Ground state of a quantum tree with four Dirichlet ends

The wires are CF, EO of length 1; AB, BC, CD, DE, EG, FH, BO, DO, FO of length 3. On each, the Hamiltonian is −d²/dx². At an end marked O, ψ = 0. At the vertices A to H, ψ is continuous and its outgoing slopes add up to zero. Bound the lowest level λ₁.

Bounds are rounded outwards (lower ones down, upper ones up), and the tabulated energies are rounded up. Gaps come from the printed bounds.

The total length is 29, and cutting AB, EG or FH would isolate a part from O, so rearrangement onto an interval with one free end gives λ₁ ≥ π²/3364 ≥ 0.00293.

The torsion function w solves −w″ = 1. Its vertex values, named after the vertices, obey Σ(own − neighbour's)/ℓ = Σℓ/2, summed over a vertex's wires, of lengths ℓ:

2A − 2B = 9
−2A + 6B − 2C = 27
−2B + 10C − 2D − 6F = 21
−2C + 6D − 2E = 27
−2D + 10E − 2G = 21
−6C + 10F − 2H = 21
−2E + 2G = 9
−2F + 2H = 9

So (A, B, C, D, E, F, G, H) = (3870, 3123, 3258, 2226, 1179, 3066, 1926, 3813)/166.

wire | ℓ | w, with x from the first end | maximum | ∫w | ∫w²
AB | 3 | 1935/83 − x²/2 | 23.313 at A | 65.44 | 1432.85
BC | 3 | 3123/166 + 147x/83 − x²/2 | 20.38 at x = 147/83 | 59.91 | 1196.89
CD | 3 | 1629/83 − 95x/166 − x²/2 | 19.63 at C | 51.80 | 904.56
CF | 1 | 1629/83 − 109x/166 − x²/2 | 19.63 at C | 19.13 | 366.13
DE | 3 | 1113/83 − 50x/83 − x²/2 | 13.41 at D | 33.02 | 373.68
EG | 3 | 1179/166 + 3x − x²/2 | 11.60 at G | 30.31 | 311.58
FH | 3 | 1533/83 + 3x − x²/2 | 22.97 at H | 64.41 | 1388.27
BO | 3 | 3123/166 − 396x/83 − x²/2 | 18.81 at B | 30.47 | 398.29
DO | 3 | 1113/83 − 493x/166 − x²/2 | 13.41 at D | 22.36 | 212.02
EO | 1 | 1179/166 − 548x/83 − x²/2 | 7.102 at E | 3.63 | 17.41
FO | 3 | 1533/83 − 773x/166 − x²/2 | 18.47 at F | 29.95 | 384.72

For a positive function, the least value of −w″/w is a lower bound (Barta), so λ₁ ≥ 1/max w ≥ 0.04289. As a trial state, w gives λ₁ ≤ ∫w/∫w² ≈ 410.4/6986, at most 0.05875.

Grounding one more vertex (ψ = 0 there) gives a lowest level of at most λ₂. The new torsion function peaks at 20.13 for A, 597/35 for B, 27/2 for C, 61/3 for D, 522/23 for E, 216/13 for F, 23.09 for G and 20.36 for H. With C grounded it has A = 27/2, B = 9, D = 69/11, E = 117/22, F = 15/4, G = 108/11, H = 33/4 and peaks at A, so Barta gives λ₂ ≥ 0.0740.

With more digits, the energy of w is 410.444/6986.40 ≈ 0.058749, and its variance is 29/6986.40 − 0.058749² ≈ 0.0006995. Temple's bound is 0.058749 − 0.0006995/(0.074 − 0.058749), so λ₁ ≥ 0.01288, no better than Barta's 0.04289. Each further step solves −v″ = w and replaces w by v. The table gives its energy and variance, and Temple's bound both with λ₂ ≥ 0.074 and with λ₂ ≥ 0.119, which an exact count of levels proves.

step | upper | variance | lower, with 0.074 | with 0.119 | smaller gap/upper | time so far
1 | 0.058749 | 0.0006995 | 0.01288 | 0.04713 | 20% | <1 ms
2 | 0.056266 | 3.62×10⁻⁵ | 0.05422 | 0.05568 | 1.0% | 2 ms
3 | 0.0559086 | 5.75×10⁻⁶ | 0.055590 | 0.055817 | 0.16% | 3 ms
4 | 0.0558491 | 9.7×10⁻⁷ | 0.055795 | 0.055833 | 0.029% | 5 ms